Four electrons in a quartic double well, in one dimension

Four electrons (ħ = m = 1) move in the continuum on the whole line, in the potential v(x) = 0.05x⁴ − 0.3x². They have the softened Coulomb repulsion w(r) = 1/√(r² + 1). E is the lowest singlet, and E′ the lowest triplet.

Bounds, including those on v, orbital energies and Onsager's cost, are rounded outwards (lower ones down, upper ones up). Tabulated gaps and the percentage recovered come from the printed numbers.

Cutting the line at ±5 with Neumann conditions can only lower E, and v ≥ 23.750 outside. With one, two, three or four electrons out there, their repulsion dropped and the rest bounded as below, the energy is at least 1.478 + 23.750 = 25.228, 0.342 + 2 × 23.750 = 47.842, −0.096 + 3 × 23.750 = 71.154 or 4 × 23.750 = 95.000. So a lower bound for |x| < 5 holds on the whole line, up to 25.228.

Inside the cuts, orbitals 1 to 6 have energies of at least −0.096, 0.159, 0.848, 1.606, 2.496, 3.480. Dropping w gives E ≥ −2 × 0.096 + 2 × 0.159 = 0.126.

Onsager: w is positive definite, so the four electrons with countercharges 1, 0.9, 0.9 and 1 at −2, −1, 1 and 2 have energy ≥ 0, self-terms included. In place of their repulsion, v gains w(|x + 2|) + 0.9w(|x + 1|) + 0.9w(|x − 1|) + w(|x − 2|), at a cost of ½(4 + 1² + 0.9² + 0.9² + 1²)w(0) + 1.8w(1) + 0.81w(2) + 1.8w(3) + w(4) ≤ 6.257. The new levels inside the cuts give E ≥ 2 × 2.122 + 2 × 2.328 − 6.257 = 2.643, recovering 84% of w's effect (about 2.99).

A preliminary trial state gives E ≤ 3.12. Bazley's inequality w ≥ P[P(w + c)⁻¹P]⁻¹P − c holds for any projection P and shift c > 0. If P keeps the orbital products with energy under the cutoff 3.12 + 6c, all others stay at or above 3.12, and a finite matrix gives the bound. Projected singly, the pairs in the orbitals (1,1,2,2), even or odd under exchange, would trade means for harmonic means:
pair | number | ⟨w⟩ | 1/⟨1/(w + 0.02)⟩ − 0.02
(1,1) even | 1 | 0.622 | 0.523
(1,2) odd | 3 | 0.571 − 0.187 ≈ 0.384 | 0.347
(1,2) even | 1 | 0.571 + 0.187 ≈ 0.758 | 0.694
(2,2) even | 1 | 0.568 | 0.431
First order is about 0.126 + 0.622 + 3 × 0.384 + 0.758 + 0.568 ≈ 3.226. The cutoff 3.24 keeps 17 singlets and gives 3.097. The best trial state's main configurations in the first eight orbitals have these uncertified weights.
orbitals | energy | in that matrix's lowest state | in the best trial state
(1,1,2,2) | −2 × 0.096 + 2 × 0.159 = 0.126 | 0.9212 | 0.9224
(1,2,2,3) | −0.096 + 2 × 0.159 + 0.848 = 1.070 | 0.0572 | 0.0540
(1,1,2,4) | −2 × 0.096 + 0.159 + 1.606 = 1.573 | 0.0177 | 0.0172
(1,1,3,3) | −2 × 0.096 + 2 × 0.848 = 1.504 | 0.0020 | 0.0022
(1,2,2,5) | −0.096 + 2 × 0.159 + 2.496 = 2.718 | 0.0011 | 0.0014
(1,2,3,4) | −0.096 + 0.159 + 0.848 + 1.606 = 2.517 | 0.0005 | 0.0007
(1,1,2,6) | −2 × 0.096 + 0.159 + 3.480 = 3.447 | left out | 0.0006
all others | – | 0.0003 | 0.0015

Rayleigh–Ritz with walls at ±5 gives upper bounds, and gaps are relative to w's effect, 2.99.
c | cutoff | Neumann states | lower | upper | gap | time
0.02 | 3.24 | 17 | 3.097 | 3.124 | 0.90% | 30 ms
0.3 | 4.92 | 44 | 3.1133 | 3.1181 | 0.16% | 40 ms
0.7 | 7.32 | 107 | 3.11654 | 3.11752 | 0.033% | 60 ms
1.5 | 12.12 | 362 | 3.11726 | 3.11738 | 0.0040% | 0.13 s
3 | 21.12 | 1516 | 3.1173545 | 3.1173628 | 0.00028% | 1.5 s
So 3.1173545 ≤ E ≤ 3.1173628. Even without w, the enclosures of the orbital energies would leave a gap of 3.0×10⁻⁶. The trial state has ⟨Σw⟩ ≈ 2.90 and largest natural occupations 1.993, 1.992, 0.011, 0.004.

The same method encloses the other states.
state | bound without w (inside the cuts) | main orbitals and weight | lower | upper | minus E
lowest triplet | 0.815 | (1,1,2,3), 93% | 3.790198 | 3.790242 | [0.6728352, 0.6728875]
lowest quintet | 2.517 | (1,2,3,4), 97% | 5.159462 | 5.159477 | [2.0420992, 2.0421225]
The ratio of the quintet's excitation energy to the triplet's lies in [3.03483, 3.03511].

Other repulsions give:
w | E | E′ − E
0.1/√(r² + 1) | [0.43648, 0.43649] | [0.68664, 0.68666]
0.25/√(r² + 1) | [0.89479, 0.89481] | [0.68374, 0.68378]
0.5/√(r² + 1) | [1.64749, 1.64752] | [0.68001, 0.68008]
1.5/√(r² + 1) | [4.54838, 4.54850] | [0.66161, 0.66185]